The vorticity at which a superconducting ring nucleates in a non-uniform field

The linearized Ginzburg–Landau operator H = (−i∇ − A)² acts on the continuum ring 1/2 < r < 1, with ∂ψ/∂r = 0 at r = 1/2 and ∂ψ/∂r = 0 at r = 1. The field is B = 4 − 4r², in the hole too, plus a line of 0.25 flux quanta at the centre, so A_φ = 0.25/r + 2r − r³. Which angular factor e^(imφ) has the lowest level E, and what is E?

Bounds, including those on the potential, are rounded outwards (lower ones down, upper ones up). Gaps come from the printed numbers.

The enclosed flux is Φ = 0.25 + 2r² − r⁴ quanta, and sector m has the potential (m − Φ)²/r². Since 0.6875 ≤ Φ ≤ 1.25, any m < 0 or m > 2 has a higher potential everywhere than the nearer of those two, and can't be lowest. Put r = 1/2 + ½x and call the radial function f(x). For f > 0 obeying the boundary conditions, a sector's lowest level lies within the range of Hf/f (Barta). When its numerator and denominator are expanded in x^j(1 − x)^(n − j), with n the larger degree, Hf/f is a weighted mean of the ratios of their coefficients. Numerical solutions suggest separating the sectors at 1.2.

The potential alone exceeds 1.5 for m = 0.

m = 1: Hf = [−(256 + 512x + 256x²)f″ − (256 + 256x)f′ + (25 − 120x + 124x² + 88x³ − 82x⁴ − 40x⁵ + 12x⁶ + 8x⁷ + x⁸)f]/(64 + 128x + 64x²), with f′(1) = 0 and f′(0) = 0.
  f = 1, f′ = 0,
  Hf/f = (25 − 120x + 124x² + 88x³ − 82x⁴ − 40x⁵ + 12x⁶ + 8x⁷ + x⁸)/(64 + 128x + 64x²).
The ratios are 25/64 ≈ 0.39, 80/640 ≈ 0.13, −16/2752 ≈ −0.01, −288/6656 ≈ −0.04, −232/9920 ≈ −0.02, 192/9344 ≈ 0.02, 320/5440 ≈ 0.06, 128/1792 ≈ 0.07, 16/256 ≈ 0.06, all below 1.2.

m = 2: Hf = [−(256 + 512x + 256x²)f″ − (256 + 256x)f′ + (441 − 504x + 60x² + 216x³ − 50x⁴ − 40x⁵ + 12x⁶ + 8x⁷ + x⁸)f]/(64 + 128x + 64x²).
  f = 9 + 5x² − 6x³ + 2x⁴, f′ = 10x − 18x² + 8x³,
  Hf/f = (1409 − 3000x + 14521x² − 3734x³ − 4436x⁴ − 648x⁵ − 1318x⁶ + 604x⁷ + 209x⁸ − 112x⁹ − 19x¹⁰ + 10x¹¹ + 2x¹²)/(576 + 1152x + 896x² + 256x³ − 320x⁴ − 128x⁵ + 128x⁶).
The ratios are 1409/576 ≈ 2.45, 13908/8064 ≈ 1.72, 74515/51584 ≈ 1.44, 286456/199296 ≈ 1.44, 817858/517504 ≈ 1.58, 1697888/950400 ≈ 1.79, 2521608/1264384 ≈ 1.99, 2649408/1226624 ≈ 2.16, 1936640/860736 ≈ 2.25, 953152/425984 ≈ 2.24, 296368/141184 ≈ 2.10, 51072/28160 ≈ 1.81, 3488/2560 ≈ 1.36, all above 1.2.

So the ground state has m = 1. Polynomials fitted to flatten Hf/f about the numerical energies, checked exactly, for it and for m = 2, which lies about 1.82 higher:
degree | E ≥ | E ≤ | m = 2 level ≥ | ≤ | E's gap/splitting | seconds
3 | −0.05 | 0.30 | 0.9 | 3.9 | 0.19 | 0.008
4 | −0.02 | 0.15 | 1.47 | 2.34 | 0.093 | 0.009
6 | 0.0555 | 0.0631 | 1.851 | 1.910 | 0.0042 | 0.01
8 | 0.05902 | 0.05941 | 1.8776 | 1.8811 | 2.1e-4 | 0.02
11 | 0.0592135 | 0.0592170 | 1.879307 | 1.879346 | 1.9e-6 | 0.03

The candidate sectors' lowest levels are about 1.885 (m = 0), 0.059 (m = 1) and 1.879 (m = 2).

The lowest sector as B is scaled, with the flux line fixed:
factor | m | lower | upper
0.3 | 0 | 0.4190 | 0.4191
0.55 | 1 | 0.2314 | 0.2315
0.85 | 1 | 0.0681 | 0.0682
1 | 1 | 0.0592 | 0.0593
1.1 | 1 | 0.0802 | 0.0803
So E is lower at factor 0.55 than at 0.3, although the field is stronger.